Relaxation rate of a birth–death process with stimulated and spontaneous emission

A count n = 0, 1, 2, … rises by one at rate b(n) = (n + 1) (stimulated and spontaneous emission) and falls by one at rate d(n) = 8 min(n, 2) + 2 max(n − 2, 0) (service + impatience). Bound the generator's gap Δ, with no cut-off on n.

Bounds are rounded outwards (lower ones down, upper ones up), and the constant B in Hardy's inequality is rounded up. Percentages come from the printed bounds.

For any observable f, the differences f(n+1) − f(n) decay under a tridiagonal matrix whose row n is −d(n), a(n) = b(n) + d(n+1), −b(n+1). Constants drop out, so its lowest level is Δ. A positive trial vector with successive ratios v(n) gives Chen's Barta-type bound Δ ≥ inf κ(n), κ = a(n) − d(n)/v(n−1) − b(n+1)v(n).
With v = 1, κ = 1 for n ≥ 2, and runs 7, 7, 1, 1, 1, 1, …. Its least value is at n = 2, so Δ ≥ 1.
With v = 2, κ = 5 for n ≥ 2, and runs 5, 8, 5, 5, 5, 5, …. Its least value is at n = 0, so Δ ≥ 5.

From π(n+1)/π(n) = b(n)/d(n+1), the equilibrium π runs 0.874, 0.109, 0.014, 0.0023, …, with median 0. Hardy's inequality gives Δ ≥ 1/(4B), where B is the largest product of a tail's probability and the resistance Σ1/(πb) between it and the median. From the unrounded π, the largest is 0.126 × 1.14 for n ≥ 1. So Δ ≥ 1/(4 × 0.144) ≥ 1.73.

To force κ ≥ x, take p(n) = b(n+1)v(n) from the pivots p(n) = a(n) − x − b(n)d(n)/p(n−1):
n | b | d | a | p at x = 5.8, rounded down | at 5.9, up
0 | 1 | 0 | 9 | 3.2 | 3.1
1 | 2 | 8 | 18 | 7.2 | 6.94
2 | 3 | 16 | 21 | 8.53 | 8.19
3 | 4 | 18 | 24 | 9.75 | 9.31
4 | 5 | 20 | 27 | 10.9 | 10.4
5 | 6 | 22 | 30 | 12 | 11.5
6 | 7 | 24 | 33 | 13.2 | 12.5
7 | 8 | 26 | 36 | 14.4 | 13.5
8 | 9 | 28 | 39 | 15.7 | 14.5
9 | 10 | 30 | 42 | 17 | 15.5
10 | 11 | 32 | 45 | 18.4 | 16.4
11 | 12 | 34 | 48 | – | 17.3
12 | 13 | 36 | 51 | – | 18.1
13 | 14 | 38 | 54 | – | 18.8
14 | 15 | 40 | 57 | – | 19.2
15 | 16 | 42 | 60 | – | 19.1
16 | 17 | 44 | 63 | – | 18
17 | 18 | 46 | 66 | – | 14.1
18 | 19 | 48 | 69 | – | −1.58
As p(10) ≥ (3/2)b(11), continue with v = 3/2. Then κ(11 + j) − 5.8 ≥ (5j + 1)/30 ≥ 0, so Δ ≥ 5.8. The pivot −1.58 shows that a finite block has a level at or below 5.9, so Δ ≤ 5.9.

The same two tests, with x optimized:
pivots kept | tail v | Δ ≥ | Δ ≤ | width over the best upper bound | seconds
4 | 11/6 | 5.09 | 6.62 | 26% | 0.01
8 | 5/3 | 5.53 | 6.11 | 9.9% | 0.02
12 | 13/9 | 5.854 | 5.943 | 1.5% | 0.02
17 | 13/10 | 5.8705 | 5.884 | 0.23% | 0.02
21 | 5/4 | 5.87143 | 5.8739 | 0.042% | 0.02
25 | 6/5 | 5.87160 | 5.87198 | 0.0065% | 0.02
29 | 6/5 | 5.87160 | 5.87167 | 0.0012% | 0.02

So 5.87160 ≤ Δ ≤ 5.87167, a width of 0.0012% of the upper bound. Hardy reaches 29% of that bound, and v = 2 reaches 85%. The test function n has ⟨b⟩/Var n ≈ 1.146/0.1744, about 1.12 times that bound (uncertified).